How low can the lattice energy of rigid-ion ScOF be, over all crystal structures?

Ions are modelled as classical hard spheres with central point charges: Sc³⁺ of radius 0.75 Å, O²⁻ of radius 1.4 Å and F⁻ of radius 1.35 Å. Two ions that don't overlap have the energy Z_i Z_j/r, with r in Å, so the unit is e²/(4πε₀ Å), about 14.4 eV. The radii only define a model, which needn't reproduce a real compound. Bound E₀, the infimum of the Ewald energy per formula unit over all periodic arrangements with the composition ScOF, at any density and with any cell.

Bounds are rounded outwards (lower ones down, upper ones up), and the separate crystals' energies up. Gaps come from the printed bounds, as does the final percentage saved, which is rounded up.

Onsager spreads each charge over its ion's surface. By Newton's theorem no pair energy changes, and the total with the self-energies Z²/(2R) is a nonnegative field energy. So E₀ ≥ −(9/0.75 + 4/1.4 + 1/1.35)/2 ≈ −(12 + 2.8571 + 0.7407)/2 ≥ −7.80. Shells of like sign may overlap, since that only lowers their repulsion. So the cations' shells can grow by δ if the anions' shrink by δ. The best δ solves 9/(0.75 + δ)² = 4/(1.4 − δ)² + 1/(1.35 − δ)², and δ = 0.48 gives E₀ ≥ −(9/1.23 + 4/0.92 + 1/0.87)/2 ≈ −(7.3171 + 4.3478 + 1.1494)/2 ≥ −6.41.

The contact distances are Sc–Sc 1.5, Sc–O 2.15, Sc–F 2.1, O–O 2.8, O–F 2.75, F–F 2.7, and the radius ratios are 0.54 and 0.56. Each structure type (or its antitype) below has its free parameters tuned within a range and is shrunk until ions touch. Only the nearest shells are listed.
type | O around Sc | F around Sc | touching, to 0.5% | volume (Å³) | E, at most
PbFCl (c/a = 1.4) | 4 at 2.15, 8 at 4.51 | 1 at 2.49, 1 at 3.06 | Sc–O, O–O | 43.5 | −5.105
half-Heusler | 4 at 2.38, 12 at 4.56 | 4 at 2.38, 12 at 4.56 | O–F | 41.6 | −4.919
The first is P4/nmm (origin choice 1) with a = 3.961 and c/a = 1.4, Sc at (0, 1/2, 0.151), O at (0, 0, 0), F at (0, 1/2, 0.6). Separate crystals, (1/3) Sc₂O₃ (corundum type, −11.62127 each) + (1/3) ScF₃ (ReO₃ type, −4.26379 each), give −5.295, which is lower.
The PbFCl type lies 1.305 above the better smearing bound. No shells overlap in it, so all of that is field energy.

More generally, replace each pair energy by a smooth h_ij(r) that is no larger beyond contact. If the matrix of Fourier transforms ĥ_ij(k) is positive semidefinite, the sum of h over all pairs and self-pairs is a sum of squares over k, so E₀ ≥ −[h_ScSc(0) + h_OO(0) + h_FF(0)]/2. A semidefinite program takes h_ij as a Gaussian-smoothed pair energy plus a polynomial in r² times a Gaussian, and interval arithmetic verifies it. Its dual is the relaxed optimum, a set of neighbour shells (uncertified, and counted only above 0.02 neighbours) that no crystal need have. Gaps are relative to the best lattice energy found.
method | O touching Sc | F touching Sc | h_ScSc(0), h_OO(0), h_FF(0) | lower bound | gap | seconds (per Gaussian width)
ionic radii | – | – | 12.000, 2.857, 0.741 | −7.80 | 47% | –
shifted radii | – | – | 7.317, 4.348, 1.149 | −6.41 | 21% | –
degree 3 | 6.07 | 2.85 | 5.528, 4.742, 1.243 | −5.757 | 8.7% | 0.5
degree 7 | 4.98 | 2.57 | 5.634, 4.328, 1.145 | −5.554 | 4.9% | 2.6
degree 15 | 4.91 | 2.54 | 5.6371, 4.3045, 1.1386 | −5.541 | 4.6% | 3.3
degree 23 | 4.91 | 2.54 | 5.639, 4.303, 1.138 | −5.540 | 4.6% | 7.4
So −5.540 ≤ E₀ ≤ −5.295.

nearest shells | relaxed optimum | PbFCl type
Sc around Sc | 13.4 at 3.47, 21.2 at 5.62 | 4 at 3.26, 4 at 3.96
O around Sc | 4.91 at 2.15, 7.98 at 3.73 | 4 at 2.15, 8 at 4.51
F around Sc | 2.54 at 2.10, 4.26 at 3.68 | 1 at 2.49, 1 at 3.06
O around O | 8.4 at 2.80, 10.7 at 4.23 | 4 at 2.80, 4 at 3.96
F around O | 6.15 at 2.75, 4.34 at 4.17 | 4 at 2.97, 4 at 3.87
F around F | 4.53 at 4.12, 8.59 at 5.08 | 4 at 3.01, 4 at 3.96
Without the hard cores between like charges, the bound falls to −5.729, and the optimum has O–O pairs at 2.45 and O–F pairs at 2.38.

So forming ScOF from the separate crystals above can save at most 4.7% of their lattice energy.